Effective mass along ∇x from the ground state's density, in a face-centred cubic lattice with space group F4̄3m

In the infinite continuum, H = −∇² + (∇²√ρ)/√ρ has ground state √ρ, where

ρ = 1 + 0.15 C₁ + 0.3 C₂
C₁ = sin x sin y sin z
C₂ = cos 3x cos y cos z + cyclic

For small k along ∇x the lowest band is φ|k|². Bound φ = m/m*, which is also a mean-field condensate's superfluid fraction at this density. “+ cyclic” adds the two images, under x → y → z → x, of all the terms before it in its sum.

Bounds are rounded outwards (lower ones down, upper ones up). Percentages come from the printed numbers.

For periodic u, the state √ρ exp(iκ(x + u)) has energy κ²J, where J = ⟨ρ|∇(x + u)|²⟩ is a mean over the cell. The best u is exact to order κ², so φ = min J. Subdividing the cell proves 0.09 ≤ ρ ≤ 1.91, so φ ≥ 0.09. By Cauchy–Schwarz, any conserved current also gives a lower bound. A uniform one gives φ ≥ 1/⟨1/ρ⟩ ≥ 0.95, and straight streamlines (Leggett) the mean of each line's harmonic mean, φ ≥ 0.95. At fixed x, ρ averages to 1, so no u(x) improves on φ ≤ 1.

Any u has a residual r = ∇·ρ∇(x + u), and correcting it would lower J by exactly ⟨r (−∇·ρ∇)⁻¹ r⟩. Replacing ρ there by its extremes puts the minimum between J − R/0.09 and J − R/1.91, where R = ⟨r (−∇²)⁻¹ r⟩. These 23 waves are needed, with −∇²f = tf:

wave | t | mean square
f₁ = cos x sin y sin z | 3 | 1/8
f₂ = sin 3x cos y cos z | 11 | 1/8
f₃ = sin x cos 3y cos z + sin x cos y cos 3z | 11 | 1/4
f₄ = sin 2x | 4 | 1/2
f₅ = sin 2x cos 2y + sin 2x cos 2z | 8 | 1/2
f₆ = sin 2y sin 2z | 8 | 1/4
f₇ = cos 2x sin 2y sin 2z | 12 | 1/8
f₈ = sin 2x cos 2y cos 2z | 12 | 1/8
f₉ = sin 4x cos 2y + sin 4x cos 2z | 20 | 1/2
f₁₀ = sin 2x cos 4y + sin 2x cos 4z | 20 | 1/2
f₁₁ = sin 4y sin 2z + sin 2y sin 4z | 20 | 1/2
f₁₂ = cos 4x sin 2y sin 2z | 24 | 1/8
f₁₃ = sin 4x cos 2y cos 2z | 24 | 1/8
f₁₄ = cos 2x sin 4y sin 2z + cos 2x sin 2y sin 4z | 24 | 1/4
f₁₅ = sin 2x cos 4y cos 2z + sin 2x cos 2y cos 4z | 24 | 1/4
f₁₆ = sin 4x cos 4y + sin 4x cos 4z | 32 | 1/2
f₁₇ = sin 6x | 36 | 1/2
f₁₈ = sin 4x cos 4y cos 2z + sin 4x cos 2y cos 4z | 36 | 1/4
f₁₉ = sin 2x cos 4y cos 4z | 36 | 1/8
f₂₀ = sin 6x cos 2y + sin 6x cos 2z | 40 | 1/2
f₂₁ = sin 2x cos 6y + sin 2x cos 6z | 40 | 1/2
f₂₂ = sin 6x cos 2y cos 2z | 44 | 1/8
f₂₃ = sin 2x cos 6y cos 2z + sin 2x cos 2y cos 6z | 44 | 1/4

∇x·∇C₁ = f₁ and ∇x·∇C₂ = −3 f₂ − f₃. So u = 0 has r = 0.15 f₁ − 0.9 f₂ − 0.3 f₃ and R = 0.15²×(1/8)/3 + 0.9²×(1/8)/11 + 0.3²×(1/4)/11 ≈ 0.0121875, giving 0.864 ≤ φ ≤ 0.994, which gains nothing from below. Next vary u in f₁, f₂ and f₃.

−∇·(C₁∇f₁) = (1/4) f₄ − (1/2) f₅ + (3/4) f₈
−∇·(C₂∇f₁) = −(1/4) f₇ + (3/4) f₁₁ + f₁₂ + f₁₄
−∇·(C₁∇f₂) = (5/4) f₇ − 2 f₁₂
−∇·(C₂∇f₂) = (1/2) f₅ + (3/2) f₈ + (5/4) f₉ + (5/4) f₁₀ + 3 f₁₃ + (3/2) f₁₅ + 2 f₁₆ + (9/4) f₁₇ + (9/4) f₁₈ + (5/2) f₂₀ + (11/4) f₂₂
−∇·(C₁∇f₃) = −2 f₆ + (5/2) f₇ + (7/4) f₁₁ − 2 f₁₄
−∇·(C₂∇f₃) = (1/2) f₄ + (5/4) f₉ − (5/4) f₁₀ + 3 f₁₃ + (3/2) f₁₅ + 2 f₁₆ + (9/4) f₁₈ + (9/2) f₁₉ + (5/2) f₂₁ + (11/4) f₂₃

With coefficients c₁, c₂ and c₃, J = 1 − 0.0375 c₁ + 0.225 c₂ + 0.15 c₃ + 0.375 c₁² + 1.375 c₂² + 2.75 c₃². Near its minimum, u = 0.05 f₁ − 0.082 f₂ − 0.027 f₃ has J ≈ 0.98781 and
r = 0.002 f₂ − 0.003 f₃ + 0.002175 f₄ + 0.01605 f₅ − 0.0081 f₆ + 0.02925 f₇ + 0.031275 f₈ + 0.040875 f₉ + 0.020625 f₁₀ − 0.0041625 f₁₁ − 0.0396 f₁₂ + 0.0981 f₁₃ − 0.0231 f₁₄ + 0.04905 f₁₅ + 0.0654 f₁₆ + 0.05535 f₁₇ + 0.073575 f₁₈ + 0.03645 f₁₉ + 0.0615 f₂₀ + 0.02025 f₂₁ + 0.06765 f₂₂ + 0.022275 f₂₃.
Then R ≈ 0.000400 (its largest parts being 17% from f₁₆, 13% from f₁₃ and 12% from f₂₀), so 0.9833 ≤ φ ≤ 0.9877. The best u has the symmetry of ∇x·∇ρ, and all such waves up to a cutoff give:

symmetrized waves in u | J ≤ | φ ≥ | φ ≤ | width/(1 − φ) | time
9 with t ≤ 11 | 0.9878 | 0.9835 | 0.9876 | 32% | 1 ms
23 with t ≤ 24 | 0.9877 | 0.9849 | 0.9876 | 21% | 2 ms
53 with t ≤ 44 | 0.98737 | 0.98703 | 0.98735 | 2.5% | 1 ms
125 with t ≤ 83 | 0.987323 | 0.987258 | 0.987320 | 0.49% | 2 ms
277 with t ≤ 147 | 0.9873128 | 0.9873029 | 0.9873123 | 0.074% | 8 ms
569 with t ≤ 244 | 0.9873111 | 0.9873097 | 0.9873111 | 0.011% | 28 ms

So 1.0128519 ≤ m*/m ≤ 1.0128535. Second order in ρ − 1 gives 1 − 0.0121875, which is provably too high, by about 4.0% of 1 − φ.

Changing the modulation gives:

ρ | second order | certified φ
1 + 0.075 C₁ + 0.15 C₂ | 0.9970 | [0.9969, 0.9970]
1 + 0.3 C₂ | 0.9888 | [0.9882, 0.9883]
1 + 0.15 C₁ | 0.9991 | [0.9990, 0.9991]